LiH₃⁵⁺ as an irregular cluster: a lower bound from the local energy, built term by term

An electron moves around these fixed nuclei, with positions (x, y, z) in bohr:
  1: charge 3 at (−0.03, −0.04, −0.01)
  2: charge 1 at (−0.13, 0.54, 0.01)
  3: charge 1 at (0.22, 0.24, 0.25)
  4: charge 1 at (0.7, 0.3, −0.01)
E is the ground-state energy. In atomic units, without the constant repulsion between the nuclei, H = −∇²/2 + V, where V is the sum over the nuclei of −(charge)/(distance from the nucleus). Write Δ for ∇².
A variational calculation with many Gaussians gives E ≈ −9.612 (computed). The task is to prove a lower bound without a basis set.

Terms that are alike share a coefficient, and are written as sums:
  Σ is over all the nuclei
  Σ_A is over nucleus 1
  Σ_B is over nucleus 2
  Σ_C is over nucleus 3
  Σ_D is over nucleus 4
  Σ_K is over the pair (1, 3), 0.46 apart
  Σ_L is over the pair (2, 3), 0.52 apart
  Σ_M is over the pair (3, 4), 0.55 apart
  Σ_N is over the pair (1, 2), 0.59 apart
Inside a sum, a is the electron's distance from the first nucleus and b from the second. So |∇a| = 1 and Δa = 2/a, and c = ∇a·∇b is the cosine of the angle between the directions to the two nuclei. Also r² = x² + y² + z².

The local energy of φ = exp(−S) is
  W = Hφ/φ = V + ΔS/2 − |∇S|²/2.
For any state ψ, integration by parts gives ⟨ψ|H − W|ψ⟩ = ∫|∇ψ − ψ∇φ/φ|²/2 ≥ 0, so E ≥ inf W (Barta's inequality). Here S must be finite inside the region. It may have cusps, but no kink across a surface, which would add a delta function to W. W is concave in the coefficients of S, so optimizing them is a convex problem with one constraint for each configuration, and only a few constraints are active. Adding a multiple of f to S changes W at the rate Δf/2 − ∇S·∇f. It can raise the best bound by at most its coefficient times the sum of these rates, weighted by the active constraints' Lagrange multipliers. Limits are for ε → 0⁺. Where W diverges, the constraint is that its leading coefficient is not negative, and the rates are those of that coefficient. The rates use the printed coefficients. Multipliers and optimized values are only computed. The multipliers add up to 1, apart from those where W diverges, and negligible ones are left out. “Proved” means that W ≥ the bound was verified for all configurations by interval arithmetic on boxes, with 1/r as a coordinate far away, and with each pole bounded through its coefficient. Proved bounds are rounded down, and the gaps and their percentages come from the bounds and E as printed.

Start with S = α Σ_A(a) + β Σ_B(a) + γ Σ_C(a) + δ Σ_D(a), a product of orbitals on all the nuclei. W's poles at the nuclei must not be negative, so α ≥ 3, β ≥ 1, γ ≥ 1 and δ ≥ 1. But far away all the ∇a are parallel, so |∇S|² tends to at least 36, and the best bound is only −18. S needs each cusp only near its own nucleus.

Each new term comes from a scan of simple ones, with additive constants sized from the variational calculation. Every candidate in turn is added, with all the coefficients roughly optimized, and one is picked by how close its bound comes to the computed E, with a penalty for a long formula. The other candidates shown are sampled afterwards, favouring those that gain, but leaving out any that beat it or nearly tie. Pairs of the candidates shown are tried too, though some may be skipped. A pair is kept only if it looks clearly better than those tried that include the term picked and have no tiny coefficient. The search also tries dropping a term that it added earlier. These tries are reported only when they are adopted.

Round 1. About 400 candidates are tried for a term ηf, including these:
  f = Σ_M(ab/(0.1 + a + b)), Δf = Σ_M(2a/(b(0.1 + a + b)) + 2b/(a(0.1 + a + b)) + 2c/(0.1 + a + b) − 2a(2 + c)/(0.1 + a + b)² − 2b(2 + c)/(0.1 + a + b)² + 4ab(1 + c)/(0.1 + a + b)³).
  f = Σ_M(ln(0.2 + ab)), Δf = Σ_M(2a/(b(0.2 + ab)) + 2b/(a(0.2 + ab)) + 2c/(0.2 + ab) − a²/(0.2 + ab)² − b²/(0.2 + ab)² − 2abc/(0.2 + ab)²).
  f = (x³ − 3xy²)/(0.2 + r²)², Δf = −36x³/(0.2 + r²)³ + 108xy²/(0.2 + r²)³ + 24r²x³/(0.2 + r²)⁴ − 72r²xy²/(0.2 + r²)⁴.
  f = Σ_M(b/(0.1 + a)), Δf = Σ_M(2/(b(0.1 + a)) − 2b/(a(0.1 + a)²) − 2c/(0.1 + a)² + 2b/(0.1 + a)³).
  f = Σ_N((a − b)³), Δf = Σ_N(−6a²/b + 30a + 6b²/a − 30b − 12ac + 12bc).
  f = ln(5 Σ_A(exp(−2.5a)) + Σ_B(exp(−2.5a)) + Σ_C(exp(−2.5a)) + Σ_D(exp(−2.5a))).
  f = x/(0.05 + r²), Δf = 8r²x/(0.05 + r²)³ − 10x/(0.05 + r²)².
With all the coefficients optimized again:
  f | best η | bound
  Σ_M(ab/(0.1 + a + b)) | 1.5 | −13.78
  Σ_M(ln(0.2 + ab)) | 0.47 | −14.37
  (x³ − 3xy²)/(0.2 + r²)² | no gain (meaning under about 1% of what is left to gain)
  Σ_M(b/(0.1 + a)) | −0.049 | −14.48
  Σ_N((a − b)³) | no gain
  ln(5 Σ_A(exp(−2.5a)) + Σ_B(exp(−2.5a)) + Σ_C(exp(−2.5a)) + Σ_D(exp(−2.5a))) | −1.1 | −9.97
  x/(0.05 + r²) | no gain
Keep ln(5 Σ_A(exp(−2.5a)) + Σ_B(exp(−2.5a)) + Σ_C(exp(−2.5a)) + Σ_D(exp(−2.5a))), so that S = α Σ_A(a) + β Σ_B(a) + γ Σ_C(a) + δ Σ_D(a) + η ln(5 Σ_A(exp(−2.5a)) + Σ_B(exp(−2.5a)) + Σ_C(exp(−2.5a)) + Σ_D(exp(−2.5a))).
With η = −1.06, δ = 0.11, γ = 0.27, β = 0.19 and α = 0.75, E ≥ −9.99 is proved, which leaves a gap of 0.38 to the computed E.
At the optimum, the active constraints are:
  (1) (−0.11, −0.19, −0.07), 0.18 from nucleus 1: multiplier 0.32
  (2) (0.21, 0.36, −0.11), 0.38 from nucleus 3: multiplier 0.32
  (3) (−0.01, 0.27, 0.41), 0.28 from nucleus 3: multiplier 0.29
  (4) (0.32, 0.01, 0.34), 0.27 from nucleus 3: multiplier 0.07

Round 2. About 380 candidates are tried for a term ζf, including these:
  f = ln(0.05 + r²), Δf = 6/(0.05 + r²) − 4r²/(0.05 + r²)².
  f = Σ_K(ln(0.5 + ab)), Δf = Σ_K(2a/(b(0.5 + ab)) + 2b/(a(0.5 + ab)) + 2c/(0.5 + ab) − a²/(0.5 + ab)² − b²/(0.5 + ab)² − 2abc/(0.5 + ab)²).
  f = Σ_N((a − b)⁴), Δf = Σ_N(8(a − b)³/a − 8(a − b)³/b + 24(1 − c)(a − b)²).
  f = Σ_K(ab/(1 + a + b)), Δf = Σ_K(2a/(b(1 + a + b)) + 2b/(a(1 + a + b)) + 2c/(1 + a + b) − 2a(2 + c)/(1 + a + b)² − 2b(2 + c)/(1 + a + b)² + 4ab(1 + c)/(1 + a + b)³).
  f = Σ_L(ln(0.05 + ab)), Δf = Σ_L(2a/(b(0.05 + ab)) + 2b/(a(0.05 + ab)) + 2c/(0.05 + ab) − a²/(0.05 + ab)² − b²/(0.05 + ab)² − 2abc/(0.05 + ab)²).
With all the coefficients optimized again:
  f | rates at (1), (2), (3), (4) | weighted sum | best ζ | bound
  ln(0.05 + r²) | 1.8, −3.4, −5.8, −5.5 | −2.6 | −0.038 | −9.88
  Σ_K(ln(0.5 + ab)) | 1.8, 0.35, 0.65, 0.85 | 0.94 | 0.22 | −9.83
  Σ_N((a − b)⁴) | −1.9, 0.055, 0.0049, 0.27 | −0.57 | −0.031 | −9.96
  Σ_K(ab/(1 + a + b)) | 0.50, 0.048, 0.15, 0.20 | 0.23 | 0.81 | −9.84
  Σ_L(ln(0.05 + ab)) | −7.2, 1.5, −0.40, −1.6 | −2.1 | −0.015 | −9.94
Keep Σ_K(ln(0.5 + ab)), so that S = α Σ_A(a) + β Σ_B(a) + γ Σ_C(a) + δ Σ_D(a) + η ln(5 Σ_A(exp(−2.5a)) + Σ_B(exp(−2.5a)) + Σ_C(exp(−2.5a)) + Σ_D(exp(−2.5a))) + ζ Σ_K(ln(0.5 + ab)).
With ζ = 0.2, η = −0.9, δ = 0.14, γ = 0.2, β = 0.21 and α = 0.895, E ≥ −9.84 is proved, which leaves a gap of 0.23.
At the optimum, the active constraints are:
  (1) (0.18, 0.52, −0.19), 0.37 from nucleus 2: multiplier 0.47
  (2) (−0.125, −0.227, −0.023), 0.21 from nucleus 1: multiplier 0.36
  (3) (0.11, 0.09, 0.18), 0.20 from nucleus 3: multiplier 0.17

Round 3. About 380 candidates are tried for a term κf, including these:
  f = ln(Σ(a)), for which, with m for the sum, ∇m = Σ((1)∇a), Δm = Σ(2/a) and Δf = Δm/m − |∇m|²/m².
  f = Σ_L(a/(a + b)), Δf = Σ_L(2/(a(a + b)) − 2(2 + c)/(a + b)² − 2a/(b(a + b)²) + 4a(1 + c)/(a + b)³).
  f = Σ_N(ln(a + b)), Δf = Σ_N(2/(a(a + b)) + 2/(b(a + b)) − 2(1 + c)/(a + b)²).
  f = Σ_N(a/(1 + b)), Δf = Σ_N(2/(a(1 + b)) − 2a/(b(1 + b)²) − 2c/(1 + b)² + 2a/(1 + b)³).
  f = Σ_B(ln(0.5 + a)), Δf = Σ_B(2/(a(0.5 + a)) − 1/(0.5 + a)²).
With all the coefficients optimized again:
  f | rates at (1), (2), (3) | weighted sum | best κ | bound
  ln(Σ(a)) | −0.76, −3.2, 6.3 | −0.44 | −0.056 | −9.821
  Σ_L(a/(a + b)) | 0.82, 0.18, −4.8 | −0.37 | −0.048 | −9.824
  Σ_N(ln(a + b)) | −1.7, −3.2, 2.2 | −1.6 | −0.050 | −9.769
  Σ_N(a/(1 + b)) | −1.4, 0.40, 1.1 | −0.33 | −0.25 | −9.784
  Σ_B(ln(0.5 + a)) | 0.68, −2.0, 0.68 | −0.28 | −0.080 | −9.817
Keep Σ_N(ln(a + b)), so that S = α Σ_A(a) + β Σ_B(a) + γ Σ_C(a) + δ Σ_D(a) + η ln(5 Σ_A(exp(−2.5a)) + Σ_B(exp(−2.5a)) + Σ_C(exp(−2.5a)) + Σ_D(exp(−2.5a))) + ζ Σ_K(ln(0.5 + ab)) + κ Σ_N(ln(a + b)).
With κ = −0.05, ζ = 0.2, η = −0.904, δ = 0.12, γ = 0.216, β = 0.27 and α = 0.914, E ≥ −9.774 is proved, which leaves a gap of 0.16.

So far, S = 0.914 Σ_A(a) + 0.27 Σ_B(a) + 0.216 Σ_C(a) + 0.12 Σ_D(a) − 0.904 ln(5 Σ_A(exp(−2.5a)) + Σ_B(exp(−2.5a)) + Σ_C(exp(−2.5a)) + Σ_D(exp(−2.5a))) + 0.2 Σ_K(ln(0.5 + ab)) − 0.05 Σ_N(ln(a + b))
gives E ≥ −9.774. The gap is 1.7% of the binding energy, −E.

The search went further. Those steps are left out, as each gained little or was not proved, but they did lead to a better bound. The best one proved is E ≥ −9.725, which leaves a gap of 0.11, and comes from
  S = 0.957 Σ_A(a) + 0.25 Σ_B(a) + 0.225 Σ_C(a) + 0.134 Σ_D(a) − 0.88 ln(5 Σ_A(exp(−2.5a)) + Σ_B(exp(−2.5a)) + Σ_C(exp(−2.5a)) + Σ_D(exp(−2.5a))) + 0.2 Σ_K(ln(0.5 + ab)) − 0.042 Σ_N(ln(a + b)) − 0.008y²/(0.2 + r²) + 0.0025 Σ_D(1/(0.05 + a²)) − 0.014xy/√(0.5 + r²).